Moment hierarchy for a compass–Heisenberg-type model on the triangular kagome lattice, K = (−1, −1, −1), J = −0.1

Spins 1/2 with Pauli matrices σ = (X, Y, Z) sit on the infinite triangular kagome lattice (a kagome lattice with a small triangle set into each triangle). Its 2D cell has nine sites (A1 to A3, B1 to B6), and B3(0,1) is B3 shifted by (0,1) cells. Each cell's 18 bonds form three symmetry classes:
class 1, K₁ = −1: x-bonds A1–B1, A1–B3(0,1), A2–B4, A2–B5, A3–B2, A3–B6(1,0) (making three-site paths)
class 2, K₂ = −1: y-bonds A1–B6(0,1), A2–B3, A3–B4(1,0); z-bonds A1–B2, A2–B1, A3–B5 (making three-site paths)
class 3, K₃ = −1: x-bonds B1–B2, B1–B5, B2–B5, B3–B4, B3–B6, B4–B6 (making triangles)
H = Σ K σᵞᵢσᵞⱼ + J Σ σᵢ·σⱼ counts each bond once, with J = −0.1. Here γ is the bond's own axis. Bound the ground-state energy per site, e.

Bounds and proved ranges are rounded outwards (lower ends down, upper ends up). Gaps and percentages come from the printed numbers.

Let k₁, k₂, k₃ be the means of ⟨σᵞσᵞ⟩ over each class and c₁, c₂, c₃ those of ⟨σ·σ⟩ over each class. Then e = −(2/3)k₁ − (2/3)k₂ − (2/3)k₃ − (1/15)c₁ − (1/15)c₂ − (1/15)c₃. A symmetry that permutes the bonds' axes permutes X, Y and Z with them, by a rotation that includes time reversal if the permutation is odd. One bond is diagonal in Bell states, with levels 1.3, 0.9, −1.1, −1.1. Term by term, e ≥ −2 × 1.1 = −2.2000.

Any state bounds e from above. These repeat a unit along the given cell vectors, perhaps with commuting or disjoint gates on top, so that interval arithmetic can evaluate them on the infinite lattice.
optimized unit | repeated by | e ≤
nine unentangled spins | (1,0) (0,1) | −1.5333
nine spins with 18 commuting gates exp(−iθSᶻSᶻ), one a bond, in local axes | (1,0) (0,1) | −1.5922
one 16-site and one 11-site cluster | (1,1) (1,−2) | −1.5763
one 14-site and one 13-site cluster joined by three 4-site gates | (1,0) (1,−3) | −1.5895

The matrix ⟨P†Q⟩ over any list of operators is positive semidefinite in every state. A ground state averaged over symmetries keeps its energy, so entries can be equated under translations and 6 point operations, and many vanish or coincide by spin symmetries and time reversal. Optimizing over the remaining entries, or moments, is a semidefinite program, whose dual certificate is verified in interval arithmetic. Lists are centred on A1 and B1, with 1 included, and reach is the sum of an operator's sites' distances from the centre, in bonds. For example, with A1, B1, B6(0,1), B2 as sites 0 to 3, the matrix's real part includes
P \ Q | X₀ | X₁ | X₂ | iZ₀Y₂ | iZ₀Y₃
X₀ | 1 | k₁ | ⟨X₀X₂⟩ | k₂ | ⟨Y₀Y₃⟩
X₁ | k₁ | 1 | ⟨X₁X₂⟩ | 0 | 0
X₂ | ⟨X₀X₂⟩ | ⟨X₁X₂⟩ | 1 | −⟨Y₀Y₃⟩ | 0
iZ₀Y₂ | k₂ | 0 | −⟨Y₀Y₃⟩ | 1 | ⟨Y₂Y₃⟩
iZ₀Y₃ | ⟨Y₀Y₃⟩ | 0 | 0 | ⟨Y₂Y₃⟩ | 1

rung | operators added (how many at each centre) | moments | e ≥ | relative gap to −1.5922 | seconds
1 | X, Y, Z to reach 1 (15+15); H's own bond strings to reach 1 (12+12) | 22 | −1.6199 | 1.7% | <0.1
2 | X, Y, Z to reach 2 (33+30); H's own bond strings to reach 3 (42+39) | 391 | −1.6189 | 1.7% | <0.1
3 | other Pauli strings on bonds to reach 2 (36+42) | 464 | −1.6029 | 0.67% | 0.1
4 | products of spins two steps apart to reach 2 (90+72) | 1154 | −1.5958 | 0.23% | 0.6
5 | three-spin products to reach 2 (162+162) | 1154 | −1.5941 | 0.12% | 0.8
6 | H's own bond strings to reach 6 (90+90); other Pauli strings on bonds to reach 4 (108+90); products of spins two steps apart to reach 3 (126+126); three-spin products to reach 3 (378+378) | 5683 | −1.5930 | 0.050% | 43
Three-spin products live on connected triples.

Starting from rung 5's −1.5941, each group of operators is either dropped or extended by one shell, and the extensions' gains were used to choose rung 6:
operators | e ≥ if dropped | next reach (how many) | moments | e ≥ if extended
X, Y, Z | −1.5941 | 3 (57+54) | 2138 | −1.5941
H's own bond strings | −1.5951 | 4 (54+45) | 1418 | −1.5932
other Pauli strings on bonds | −1.5941 | 3 (84+78) | 1686 | −1.5931
products of spins two steps apart | −1.5942 | 3 (126+126) | 1915 | −1.5936
three-spin products | −1.5958 | 3 (378+378) | 2418 | −1.5931
Dropping three-spin products costs most, 0.0017 or 89% of that rung's gap. Adding other Pauli strings on bonds gained 0.016 at first, but none of that is lost by dropping them now.

Rung 6 raises the −2.2000 found by hand to −1.5930, with a separate certificate that isn't printed. So −1.5930 ≤ e ≤ −1.5922. Diagonalizing 9 sites with periods (1,0) (0,1) gives an uncertified −1.5929. Minimizing and maximizing a mean under rung 5 and e ≤ −1.5922 bounds it too.
symmetry-averaged mean | rung 6, uncertified | best trial state | proved range
k₁ | 0.952 | 0.954 | 0.929 to 0.966
k₂ | 0.179 | 0.175 | 0.152 to 0.217
k₃ | 0.968 | 0.969 | not run
c₁ | 0.955 | 0.954 | not run
c₂ | 0.984 | 0.984 | not run
c₃ | 0.970 | 0.970 | 0.952 to 0.983

At other values of J, rung 5 and a state with commuting gates, its repeating unit and angles chosen afresh for each row, give these bounds, beside some of the rung's uncertified means:
J | e ≥ | e ≤ | relative gap | c₁ | c₂ | c₃
−0.7 | −2.7721 | −2.7700 | 0.076% | 0.98 | 0.99 | 0.99
−0.5 | −2.3771 | −2.3752 | 0.080% | 0.98 | 0.99 | 0.99
−0.3 | −1.9839 | −1.9822 | 0.086% | 0.97 | 0.99 | 0.98
0.1 | −1.2118 | −1.2078 | 0.33% | 0.91 | 0.97 | 0.94
0.3 | −0.8573 | −0.8371 | 2.4% | 0.67 | 0.89 | 0.80
0.7 | −0.9013 | −0.8065 | 12% | −1.38 | −0.30 | −0.50